Ground state of 29 particles with the inverse-cube repulsion 1/r³ in a hard-walled disc

29 identical classical particles are confined to the disc ρ ≤ 1 in 2 dimensions. Each of the 406 pairs adds v = 1/r³, with r the straight-line distance. Enclose the lowest energy E₀ over all configurations.

Bounds, including the cost of any other n, are rounded outwards (lower ones down, upper ones up). Gaps come from the printed bounds.

The tangent in r² at r = 1.44 gives v ≥ 0.83724 − 0.24226r² (rounded outwards). All points lie in a ball of squared radius 1, so Σ_pairs r² ≤ 841, and E₀ ≥ 136. A regular 29-gon at ρ = 1 has the distances 0.216, 0.43, 0.639, 0.84, 1.031, 1.21, 1.375, 1.524, 1.655, 1.767, 1.858, 1.927, 1.974, 1.997. Unrounded, they give v = 98.9, 12.6, 3.84, 1.69, 0.912, 0.564, 0.384, 0.282, 0.220, 0.181, 0.156, 0.140, 0.130, 0.126, so E₀ ≤ 3484.

The best of 600 numerical descents (one mirror line), with its particles grouped by ρ, and with distances and energies from the unrounded positions:
particles | ρ | azimuths φ (°) | nearest r | Σv within
3 | 0.24 | 103 222 342 | 0.408 | 43.33
9 | 0.58 to 0.62 | 3 42 82 122 162 202 243 283 323 | 0.38 to 0.41 | 155.78
17 | 1 | 0 21 42 64 85 106 128 149 170 190 212 233 255 275 296 317 339 | 0.36 to 0.37 | 421.07
Pairs between rows add 167.64 (1 with 2), 58.05 (1 with 3), 424.90 (2 with 3). The total, verified and rounded up, gives E₀ ≤ 1270.8.

Let K(x, x′) = Σ_m K_m(ρ, ρ′) cos m(φ − φ′). If each K_m is a positive semidefinite form in a few functions of ρ, then Σ_ij K, with i = j included, is a sum of squares. Subtracting it and sharing the one-body terms among the pairs gives E₀ ≥ 406 min [v − 2K(x, x′) + W(x) + W(x′)] with W = −K(x, x)/28. With functions adapted to the trial configuration above, a semidefinite program picks K at sampled positions, and the minimum is then bounded rigorously on small cells that cover all positions. Its dual, the relaxed optimum, is a pair distribution that no configuration need have. The table gives its (uncertified) particle count and mean ρ in zones cut midway between the rows above. Gaps are relative to 29a|v′(a)| = 1760, with a = 0.367 the median nearest distance.
functions for m = 0, 1, … | relaxed optimum | lower bound | gap | seconds
4 2 2 1 1 | 1.89 at 0.29, 1.12 at 0.52, 25.99 at 1 | 561 | 40% | 6.4
5 3 3 2 2 2 1 1 | 1.27 at 0.22, 5.69 at 0.5, 22.04 at 1 | 954 | 18% | 7.1
6 5 4 4 3 3 3 2 2 1 1 1 1 | 2.62 at 0.24, 8.09 at 0.59, 18.29 at 1 | 1227.6 | 2.5% | 8.1
8 7 6 6 6 5 5 4 4 3 3 3 2 2 1 1 1 1 1 | 3 at 0.24, 8.87 at 0.61, 17.13 at 1 | 1266.1 | 0.27% | 14
11 9 9 8 8 8 7 7 6 6 5 5 4 4 4 3 3 3 2 2 2 1 1 1 1 1 | 3 at 0.24, 8.83 at 0.61, 17.17 at 1 | 1267.7 | 0.18% | 21

A harmonic costs nothing on a thin ring where its own sum vanishes. On the trial's largest row, the unrounded angles give Σ_ij cos m(φ − φ′) = 0.0005, 0.0003, 0.01, 3×10⁻⁷, 0.0003, 0.004, 0.0001, 0.02, 0.03, 0.0002, 0.01, 0.001, 4×10⁻⁵, 0.11 for m = 1 to 14. Of the best kernel's gap of 3.1 (with shares from unrounded values), 22% is the trial's Σ_ij K, led by m = 9 (6%), m = 0 (4%) and m = 17 (3%). Passing from sampled positions to whole cells loses 62%, and the rest is pairs above the minimum.

The number n of particles with ρ < 0.8125 is 12 in the trial and 11.83 in the best kernel's relaxed optimum. Once n is fixed, pairs with two, one or no particles there can have separate minima. For n = 12 a new kernel gives 66 × 3.3793 + 204 × 3.1626 + 136 × 2.9423 ≥ 1268.3. One more kernel is made for n = 0 to 11 together and one for n = 13 to 29 together (133 s in all), and each n takes the best bound from any kernel, the earlier ones included:
n | E, at least
0 to 9 | 1309.4
10 | 1292.5
11 | 1275.1
12 | 1268.3
13 | 1285.1
14 | 1309.1
15 to 29 | 1332.6
Every ground state thus has n = 12, and any other n costs at least 4.3 more. In all, 1268.3 ≤ E₀ ≤ 1270.8, a gap of 0.14% against the tangent's 64%.